Josephson array at offset charge 1/2 on the chain: moment bootstrap

On the infinite chain, each site has a phase θ and an integer charge n = −i∂/∂θ. A site has 2 neighbours. With ν = n − 1/2 and θ_ij = θ_i − θ_j,
H = ½ Σ ν_i² − (2/3) Σ_⟨ij⟩ cos θ_ij.
Bound the ground-state energy per site, e.

Bounds and proved ranges are rounded outwards (lower ends down, upper ends up). Gaps come from the rounded bounds.

A first lower bound is an uncertainty relation. Let C + iS = (2/3) Σ_j exp i(θ − θ_j) around a site, so that C² + S² ≤ 16/9. For A = ν − i(1/2)S, A†A ≥ 0 reads ν² ≥ ½C − ¼S². A site's energy is at least ½ν² − ½C ≥ (1/8)C² − ¼C − 2/9, so e ≥ −25/72. Using instead ν² ≥ 1/4 and C ≤ 4/3 gives −13/24.

Trial states give the upper bounds −0.1515 from a mean-field product with ⟨n⟩ = 0.50 and |⟨exp iθ⟩| = 0.73; −0.1802 from a product of clusters of 4 sites; −0.1877, −0.1957, −0.1965 and −0.1966 from matrix-product states of bond dimension 2, 4, 8 and 12.

The bootstrap works with the moments of a large periodic lattice's ground state, which stays a ground state when averaged over the space group, complex conjugation, the global phase and (θ, ν) → (−θ, −ν). Let 1 be a neighbour of site 0, with a prime for another such neighbour, and average over the choices. Products are Weyl-ordered. Then
e = ½⟨ν²⟩ − (2/3)⟨cos(θ₀ − θ₁)⟩.
Minimizing this under constraints that the ground state obeys gives a lower bound. For any operators O, the matrix ⟨O†O′⟩ is positive (positivity), and ⟨[H, O]⟩ = 0 (stationarity). As no O can lower the energy, the matrix G(O, O′) = ½⟨O†[H, O′] + O′†[H, O]⟩ is positive too (stability). For example,
⟨[H, ν₀ exp i(θ₀ − θ₁)]⟩ = −1/3 − (1/3)⟨cos(θ₁ − θ₁′)⟩ − ⟨ν₀ν₁ cos(θ₀ − θ₁)⟩ + ⟨ν₀² cos(θ₀ − θ₁)⟩ + (1/3)⟨cos(2θ₀ − 2θ₁)⟩ + (1/3)⟨cos(2θ₀ − θ₁ − θ₁′)⟩ = 0
G(ν, ν) = (2/3)⟨cos(θ₀ − θ₁)⟩
G(exp(iθ), exp(iθ)) = 1/2
G(ν exp(iθ), ν exp(iθ)) = 1/8 + (3/2)⟨ν²⟩ + (2/3)⟨cos(θ₀ − θ₁)⟩
G(exp(iθ), ν exp(iθ)) = 1/4 + ⟨ν²⟩

The first rung is positivity for the operators 1, ν₀, and ν_j and exp ±iθ_0j for the 2 neighbours j of site 0. Later rungs add stationarity and stability, which grow with the moments in use, and these groups of operators (not counting any that the first rung has):
phases (15 operators): exp iθ within seven steps
far (24 operators): ν and exp iθ_ij on bonds with an end within four steps
two-step (6 operators): exp iθ_ik for two-step paths ijk that contain site 0
doubles (18 operators): exp 2iθ_ij on bonds with an end within two steps, and exp ±i(θ_ji + θ_jk) for paths ijk that contain site 0
kicks (38 operators): exp iθ_i times 1, ν_i, ν_j or exp iθ_ij on the same bonds
currents (24 operators): ν_i exp ±iθ_ij there
integers: ⟨O†N(N − 1)O′⟩ is positive for phase factors O, as N = n₀ or n₀ + n_j is a whole number
Each dual certificate is checked in interval arithmetic. Its residual is controlled by a priori bounds from ⟨ν²⟩ ≤ 1.6, which holds because e is at most the energy of n = 0.

Each row keeps the earlier constraints. Where there was a choice, the first column shows the gap that each candidate would leave, and the best was taken. Gaps to −0.1966 are relative to the best trial state's gain over the state n = 0, which is 1/8 + 0.1966 = 0.3216.
gap if added | added | moments | largest matrix | e ≥ | gap | seconds (other candidates excluded)
– | first rung | 7 | 8 | −0.3115 | 36% | 0.02
phases 36%, far 29%, two-step 30%, doubles 21%, kicks 15%, currents 18%, integers 36%, stationarity 36%, stability 36% | kicks | 66 | 38 | −0.2454 | 15% | 0.05
phases 15%, far 14%, two-step 15%, doubles 15%, currents 15%, integers 15%, stationarity 15%, stability 15% | far | 90 | 38 | −0.2419 | 14% | 0.06
phases 14%, two-step 14%, doubles 14%, currents 14%, integers 14%, stationarity 14%, stability 13% | stability | 243 | 38 | −0.2387 | 13% | 0.2
phases 13%, two-step 13%, doubles 12%, currents 9.4%, integers 11%, stationarity 13% | currents | 309 | 56 | −0.2268 | 9.4% | 0.4
phases 9.4%, two-step 9.3%, doubles 8.2%, integers 8.7%, stationarity 9.1% | doubles | 488 | 74 | −0.2231 | 8.2% | 0.8
phases 8.2%, two-step 8.0%, integers 7.1%, stationarity 8.1% | integers | 535 | 74 | −0.2193 | 7.1% | 0.9
phases 7.1%, two-step 6.7%, stationarity 6.8% | two-step | 618 | 80 | −0.2182 | 6.7% | 1
phases 6.7%, stationarity 6.4% | stationarity | 618 | 80 | −0.2171 | 6.4% | 1
– | phases | 668 | 80 | −0.2171 | 6.4% | 2
The last rung has 63 stationarity equations. Its gap is 8.8% without currents, 8.1% without far, 7.8% without doubles, 7.7% without integers, 7.2% without stability, 6.8% without two-step, 6.7% without stationarity and still 6.4% without kicks or without phases.

Some optimal moments of the first and last rungs follow. They are uncertified, and quantities at an optimum use their unrounded values. Extremizing a moment on the last rung, with the energy held below the best trial state's, proves a range for it. A dash marks a first-rung moment that isn't in e.
moment | first rung | last rung | proved range
⟨ν²⟩ | 0.25 | 0.38 | 0.34 to 0.48
⟨cos(θ₀ − θ₁)⟩ | 0.654 | 0.614 | 0.551 to 0.650
⟨ν₀ν₁⟩ | – | −0.14 | −0.19 to −0.07
⟨cos(2θ₀ − 2θ₁)⟩ | – | 0.145 | 0.095 to 0.177
At the last optimum, G(exp(iθ), ν exp(iθ))² ≤ G(exp(iθ), exp(iθ)) G(ν exp(iθ), ν exp(iθ)) reads 0.634² ≤ 0.500 × 1.11. In all, −0.2171 ≤ e ≤ −0.1966. Fitted to the last rung's moments, the operator A ≈ ν₀ − 0.62i Σ_j sin θ_0j + 0.1i Σ_j sin 2θ_0j has ⟨A†A⟩ = 0.035 before rounding, against 0.38 for its first term alone, so its square is a nearly tight constraint.

With kicks, far, stability, currents and doubles added, at other Josephson couplings:
factor | e ≥ | trial state's e | ⟨ν²⟩
1/4 | −0.015 | 0.064 | 0.01 to 0.30
1/2 | −0.061 | −0.013 | 0.03 to 0.36
2 | −0.666 | −0.651 | 0.48 to 0.70
4 | −1.692 | −1.665 | 0.78 to 1.02